Uncertainty principles compared for a cubic potential in three dimensions

(a) A particle in three dimensions has H = −∇² + V with V = r³ + 4r² + r/4 (ħ²/2m = 1). E₀ is its lowest energy with angular momentum ℓ = 1. Find which inequalities for the kinetic energy T bound E₀, and how well.
(b) As in (a), with ℓ = 2.
(c) As in (a), with ℓ = 3.

Bounds are rounded outwards (lower ones down, upper ones up). Gaps and percentages come from the rounded numbers as printed.

(a) Writing ψ = rYf(r), with Y a spherical harmonic, makes f a radial function in 5 dimensions, with ∇²f = f″ + 4f′/r and weight r⁴.

The radial field r^q has divergence (q + 4)r^(q − 1), so Cauchy–Schwarz gives 4T⟨r^(2q)⟩ ≥ (q + 4)²⟨r^(q − 1)⟩². The power means ⟨r^k⟩^(1/k) grow with k.

Hardy, q = −1. T ≥ (9/4)⟨1/r²⟩, so H ≥ U = r³ + 4r² + r/4 + 9/(4r²), and
  r²(U − 67/10) = r⁵ + 4r⁴ + r³/4 − 67r²/10 + 9/4 = (r − 4/5)²(r³ + 28r²/5 + 857r/100 + 857/250) + 701/12500 ≥ 0
gives E₀ ≥ 67/10 = 6.7.

Coulomb, q = 0. With s = 1/⟨1/r⟩, T ≥ 4/s², while ⟨r³⟩ ≥ s³, ⟨r²⟩ ≥ s² and ⟨r⟩ ≥ s. So ⟨H⟩ ≥ F = s³ + 4s² + s/4 + 4/s², and
  s²(F − 9) = s⁵ + 4s⁴ + s³/4 − 9s² + 4 = (s − 9/10)²(s³ + 29s²/5 + 247s/25 + 1543/500) + (s − 153/125)² + 541/250000 ≥ 0
gives E₀ ≥ 9.

Intermediate, q = 1/2. With s = ⟨r⟩, ⟨1/√r⟩² ≥ 1/s and T ≥ 81/(16s²), while ⟨r³⟩ ≥ s³, ⟨r²⟩ ≥ s² and ⟨r⟩ = s. So ⟨H⟩ ≥ F = s³ + 4s² + s/4 + 81/(16s²), and
  s²(F − 41/4) = s⁵ + 4s⁴ + s³/4 − 41s²/4 + 81/16 = s(s − 1)²(s² + 6s + 45/4) + (25/4)(s − 9/10)² ≥ 0
gives E₀ ≥ 41/4 = 10.25.

Heisenberg, q = 1. With s = √⟨r²⟩, T ≥ 25/(4s²). But ⟨r⟩ ≤ s points the wrong way for r/4, so the minimum of s³ + 4s² + s/4 + 25/(4s²), about 11.48, is not shown to be a bound.

Upper bound. The mean energy of any trial state is at least E₀. The state f = e^(−a²r²/2) has ⟨rⁿ⁺²⟩/⟨rⁿ⟩ = (n + 5)/(2a²) and ⟨r⟩ = 8/(3√π·a), and kinetic energy 5a²/2. So ⟨H⟩ = 5a²/2 + 8/(√π·a³) + 10/a² + 2/(3√π·a), which has a minimum near a = 1.56, and a = 19/12 gives E₀ ≤ 1805/288 + 13824/(6859√π) + 1440/361 + 8/(19√π) < 11.631.

So 10.250 ≤ E₀ ≤ 11.631, a gap of 12% of the height above the bottom of the well. Numerically (uncertified) E₀ ≈ 11.6209. On the same scale the lower bounds 6.700, 9.000 and 10.250 miss it by 42%, 23% and 12%, and the upper by 0.087%.

(b) Writing ψ = r²Yf(r), with Y a spherical harmonic, makes f a radial function in 7 dimensions, with ∇²f = f″ + 6f′/r and weight r⁶.

The radial field r^q has divergence (q + 6)r^(q − 1), so Cauchy–Schwarz gives 4T⟨r^(2q)⟩ ≥ (q + 6)²⟨r^(q − 1)⟩².

Hardy, q = −1. T ≥ (25/4)⟨1/r²⟩, so H ≥ U = r³ + 4r² + r/4 + 25/(4r²), and
  r²(U − 91/8) = r⁵ + 4r⁴ + r³/4 − 91r²/8 + 25/4 = (r − 1)²(r³ + 6r² + 45r/4 + 25/8) + 2(r − 5/4)² ≥ 0
gives E₀ ≥ 91/8 = 11.375.

Coulomb, q = 0. With s = 1/⟨1/r⟩, T ≥ 9/s², while ⟨r³⟩ ≥ s³, ⟨r²⟩ ≥ s² and ⟨r⟩ ≥ s. So ⟨H⟩ ≥ F = s³ + 4s² + s/4 + 9/s², and
  s²(F − 69/5) = s⁵ + 4s⁴ + s³/4 − 69s²/5 + 9 = s(s − 11/10)²(s² + 31s/5 + 317/25) + (3297/500)(s − 7/6)² + 27s/625 + 149/6000 ≥ 0
gives E₀ ≥ 69/5 = 13.8.

Intermediate, q = 1/2. With s = ⟨r⟩, ⟨1/√r⟩² ≥ 1/s and T ≥ 169/(16s²), while ⟨r³⟩ ≥ s³, ⟨r²⟩ ≥ s² and ⟨r⟩ = s. So ⟨H⟩ ≥ F = s³ + 4s² + s/4 + 169/(16s²), and
  s²(F − 15) = s⁵ + 4s⁴ + s³/4 − 15s² + 169/16 = s(s − 7/6)²(s² + 19s/3 + 41/3) + (893/108)(s − 9/8)² + s/432 + 25/256 ≥ 0
gives E₀ ≥ 15.

Heisenberg, q = 1. With s = √⟨r²⟩, T ≥ 49/(4s²). But ⟨r⟩ ≤ s points the wrong way for r/4, so the minimum of s³ + 4s² + s/4 + 49/(4s²), about 16.29, is not shown to be a bound.

Upper bound. The state f = e^(−a²r²/2) has ⟨rⁿ⁺²⟩/⟨rⁿ⟩ = (n + 7)/(2a²) and ⟨r⟩ = 16/(5√π·a), and kinetic energy 7a²/2. So ⟨H⟩ = 7a²/2 + 64/(5√π·a³) + 14/a² + 4/(5√π·a), which has a minimum near a = 1.57, and a = 8/5 gives E₀ ≤ 224/25 + 25/(8√π) + 175/32 + 1/(2√π) < 16.474.

So 15.000 ≤ E₀ ≤ 16.474, a gap of 9.0% of the height above the bottom of the well. Numerically (uncertified) E₀ ≈ 16.4577. On the same scale the lower bounds 11.375, 13.800 and 15.000 miss it by 31%, 16% and 8.9%, and the upper by 0.099%.

(c) Writing ψ = r³Yf(r), with Y a spherical harmonic, makes f a radial function in 9 dimensions, with ∇²f = f″ + 8f′/r and weight r⁸.

The radial field r^q has divergence (q + 8)r^(q − 1), so Cauchy–Schwarz gives 4T⟨r^(2q)⟩ ≥ (q + 8)²⟨r^(q − 1)⟩².

Hardy, q = −1. T ≥ (49/4)⟨1/r²⟩, so H ≥ U = r³ + 4r² + r/4 + 49/(4r²), and
  r²(U − 65/4) = r⁵ + 4r⁴ + r³/4 − 65r²/4 + 49/4 = (r − 6/5)²(r³ + 32r²/5 + 1417r/100 + 1225/144) + 631r²/18000 + 89r/7500 ≥ 0
gives E₀ ≥ 65/4 = 16.25.

Coulomb, q = 0. With s = 1/⟨1/r⟩, T ≥ 16/s², while ⟨r³⟩ ≥ s³, ⟨r²⟩ ≥ s² and ⟨r⟩ ≥ s. So ⟨H⟩ ≥ F = s³ + 4s² + s/4 + 16/s², and
  s²(F − 149/8) = s⁵ + 4s⁴ + s³/4 − 149s²/8 + 16 = (s − 5/4)²(s³ + 13s²/2 + 239s/16 + 19373/4864) + (22275/4864)(s − 263/180)² ≥ 0
gives E₀ ≥ 149/8 = 18.625.

Intermediate, q = 1/2. With s = ⟨r⟩, ⟨1/√r⟩² ≥ 1/s and T ≥ 289/(16s²), while ⟨r³⟩ ≥ s³, ⟨r²⟩ ≥ s² and ⟨r⟩ = s. So ⟨H⟩ ≥ F = s³ + 4s² + s/4 + 289/(16s²), and
  s²(F − 119/6) = s⁵ + 4s⁴ + s³/4 − 119s²/6 + 289/16 = s(s − 4/3)²(s² + 20s/3 + 65/4) + (629/54)(s − 780/629)² + 4543/30192 ≥ 0
gives E₀ ≥ 119/6 > 19.833.

Heisenberg, q = 1. With s = √⟨r²⟩, T ≥ 81/(4s²). But ⟨r⟩ ≤ s points the wrong way for r/4, so the minimum of s³ + 4s² + s/4 + 81/(4s²), about 21.20, is not shown to be a bound.

Upper bound. The state f = e^(−a²r²/2) has ⟨rⁿ⁺²⟩/⟨rⁿ⟩ = (n + 9)/(2a²) and ⟨r⟩ = 128/(35√π·a), and kinetic energy 9a²/2. So ⟨H⟩ = 9a²/2 + 128/(7√π·a³) + 18/a² + 32/(35√π·a), which has a minimum near a = 1.58, and a = 8/5 gives E₀ ≤ 288/25 + 125/(28√π) + 225/32 + 4/(7√π) < 21.393.

So 19.833 ≤ E₀ ≤ 21.393, a gap of 7.3% of the height above the bottom of the well. Numerically (uncertified) E₀ ≈ 21.3827. On the same scale the lower bounds 16.250, 18.625 and 19.833 miss it by 24%, 13% and 7.2%, and the upper by 0.048%.